Local energies for hard-core bosons on a graph of seven sites and ten bonds

The bonds ⟨ij⟩ are 1–2, 2–3, 3–4, 3–5, 4–5, 4–6, 4–7, 5–6, 5–7, 6–7. N bosons, at most one to a site, have H = Σ [V nᵢnⱼ − t(bᵢ†bⱼ + bⱼ†bᵢ)]. Enclose the lowest eigenvalue E₀ for
  (a) N = 5; t = 2; V = 1
  (b) N = 5; t = 2 on 1–2, 2–3 and 1 elsewhere; V = 8 on 1–2, 4–5, 3 on 3–4, 3–5, 6–7 and 2 elsewhere

Bounds are rounded outwards (lower ones down, upper ones up). Percentages come from the rounded numbers as printed.

(a) No off-diagonal element is positive, so by Perron–Frobenius some ground state is nonnegative and has every symmetry. Up to the site permutations (4 5) and (6 7), the amplitudes (with their weights) are ψ₁ on 1111100 (1), ψ₂ on 1111010 (4), ψ₃ on 1110011 (1), ψ₄ on 1101110 (2), ψ₅ on 1101011 (2), ψ₆ on 1011110 (2), ψ₇ on 1011011 (2), ψ₈ on 1001111 (1), ψ₉ on 0111110 (2), ψ₁₀ on 0111011 (2), ψ₁₁ on 0101111 (1), ψ₁₂ on 0011111 (1). The weight w counts the configurations that share an amplitude. H is symmetric for the squared norm Σ wψ², and ⟨H⟩ = Σ wψ(Hψ)/Σ wψ². On the amplitudes, H acts as
  (Hψ)₁ = 5ψ₁ − 8ψ₂
  (Hψ)₂ = −2ψ₁ − 2ψ₃ − 2ψ₄
  (Hψ)₃ = −8ψ₂ + 3ψ₃ − 4ψ₅
  (Hψ)₄ = −4ψ₂ + 2ψ₄ − 4ψ₅ − 2ψ₆
  (Hψ)₅ = −2ψ₃ − 4ψ₄ + 2ψ₅ − 2ψ₇
  (Hψ)₆ = −2ψ₄ + 3ψ₆ − 4ψ₇ − 2ψ₉
  (Hψ)₇ = −2ψ₅ − 4ψ₆ + 2ψ₇ − 2ψ₈ − 2ψ₁₀
  (Hψ)₈ = −4ψ₇ + 6ψ₈ − 2ψ₁₁
  (Hψ)₉ = −2ψ₆ + 4ψ₉ − 4ψ₁₀
  (Hψ)₁₀ = −2ψ₇ − 4ψ₉ + 3ψ₁₀ − 2ψ₁₁
  (Hψ)₁₁ = −2ψ₈ − 4ψ₁₀ + 6ψ₁₁ − 2ψ₁₂
  (Hψ)₁₂ = −2ψ₁₁ + 8ψ₁₂
The row sums are −3, −6, −9, −8, −6, −5, −8, 0, −2, −5, −2, 6, so E₀ ≥ −9 (Gershgorin).

For any positive ψ, the lowest level is a weighted average of the entry-by-entry ratios Hψ/ψ, as the overlap of ψ with that nonnegative ground state shows. So the least ratio is a lower bound (Barta), while ⟨H⟩ is an upper bound. ψ = (2, 3, 4, 4, 4, 3, 4, 2, 2, 2, 2, 1) gives Hψ = (−14, −20, −28, −26, −24, −19, −20, −8, −6, −14, −2, 4), with ratios of about −7, −6.67, −7, −6.5, −6, −6.33, −5, −4, −3, −7, −1, 4. The least gives E₀ ≥ −7, and ⟨H⟩ = (−28 − 240 − 112 − 208 − 192 − 114 − 160 − 16 − 24 − 56 − 4 + 4)/(4 + 36 + 16 + 32 + 32 + 18 + 32 + 4 + 8 + 8 + 4 + 1) = −230/39 ≤ −5.8974.

ψ = (8, 10, 13, 11, 10, 6, 7, 3, 3, 4, 2, 1) gives Hψ = (−40, −64, −81, −70, −64, −38, −44, −14, −16, −18, −12, 4), with ratios of about −5, −6.4, −6.23, −6.36, −6.4, −6.33, −6.29, −4.67, −5.33, −4.5, −6, 4. The least gives E₀ ≥ −32/5 = −6.4, and ⟨H⟩ = (−320 − 2560 − 1053 − 1540 − 1280 − 456 − 616 − 42 − 96 − 144 − 24 + 4)/(64 + 400 + 169 + 242 + 200 + 72 + 98 + 9 + 18 + 32 + 4 + 1) = −1161/187 ≤ −6.2085.

Hence −6.4 ≤ E₀ ≤ −6.2085, a gap of 2.1% of the trial energy's depth below the best unsymmetrized configuration (at 3). Numerically (uncertified) E₀ ≈ −6.2439, so the lower bound has 82% of the slack.

(b) Now
  (Hψ)₁ = 24ψ₁ − 4ψ₂
  (Hψ)₂ = −ψ₁ + 13ψ₂ − ψ₃ − ψ₄
  (Hψ)₃ = −4ψ₂ + 13ψ₃ − 2ψ₅
  (Hψ)₄ = −2ψ₂ + 19ψ₄ − 2ψ₅ − 2ψ₆
  (Hψ)₅ = −ψ₃ − 2ψ₄ + 14ψ₅ − 2ψ₇
  (Hψ)₆ = −2ψ₄ + 17ψ₆ − 2ψ₇ − 2ψ₉
  (Hψ)₇ = −2ψ₅ − 2ψ₆ + 9ψ₇ − ψ₈ − 2ψ₁₀
  (Hψ)₈ = −2ψ₇ + 19ψ₈ − 2ψ₁₁
  (Hψ)₉ = −2ψ₆ + 19ψ₉ − 2ψ₁₀
  (Hψ)₁₀ = −2ψ₇ − 2ψ₉ + 11ψ₁₀ − ψ₁₁
  (Hψ)₁₁ = −2ψ₈ − 2ψ₁₀ + 19ψ₁₁ − 2ψ₁₂
  (Hψ)₁₂ = −2ψ₁₁ + 25ψ₁₂
The row sums are 20, 10, 7, 13, 9, 11, 2, 15, 15, 6, 13, 23, so E₀ ≥ 2.

ψ = (1, 1, 2, 1, 2, 2, 5, 1, 1, 3, 1, 1) gives Hψ = (20, 9, 18, 9, 14, 20, 30, 7, 9, 20, 9, 23), with ratios of about 20, 9, 9, 9, 7, 10, 6, 7, 9, 6.67, 9, 23. The least gives E₀ ≥ 6, and ⟨H⟩ = (20 + 36 + 36 + 18 + 56 + 80 + 300 + 7 + 18 + 120 + 9 + 23)/(1 + 4 + 4 + 2 + 8 + 8 + 50 + 1 + 2 + 18 + 1 + 1) = 7.23.

ψ = (1, 1, 3, 2, 5, 4, 15, 3, 2, 8, 2, 1) gives Hψ = (20, 7, 25, 18, 33, 30, 98, 23, 14, 52, 14, 21), with ratios of about 20, 7, 8.33, 9, 6.6, 7.5, 6.53, 7.67, 7, 6.5, 7, 21. The least gives E₀ ≥ 13/2 = 6.5, and ⟨H⟩ = (20 + 28 + 75 + 72 + 330 + 240 + 2940 + 69 + 56 + 832 + 28 + 21)/(1 + 4 + 9 + 8 + 50 + 32 + 450 + 9 + 8 + 128 + 4 + 1) = 4711/704 ≤ 6.6918.

Hence 6.5 ≤ E₀ ≤ 6.6918, a gap of 5.8% of the trial energy's depth below the best unsymmetrized configuration (at 10). Numerically E₀ ≈ 6.6346, so the lower bound has 70% of the slack.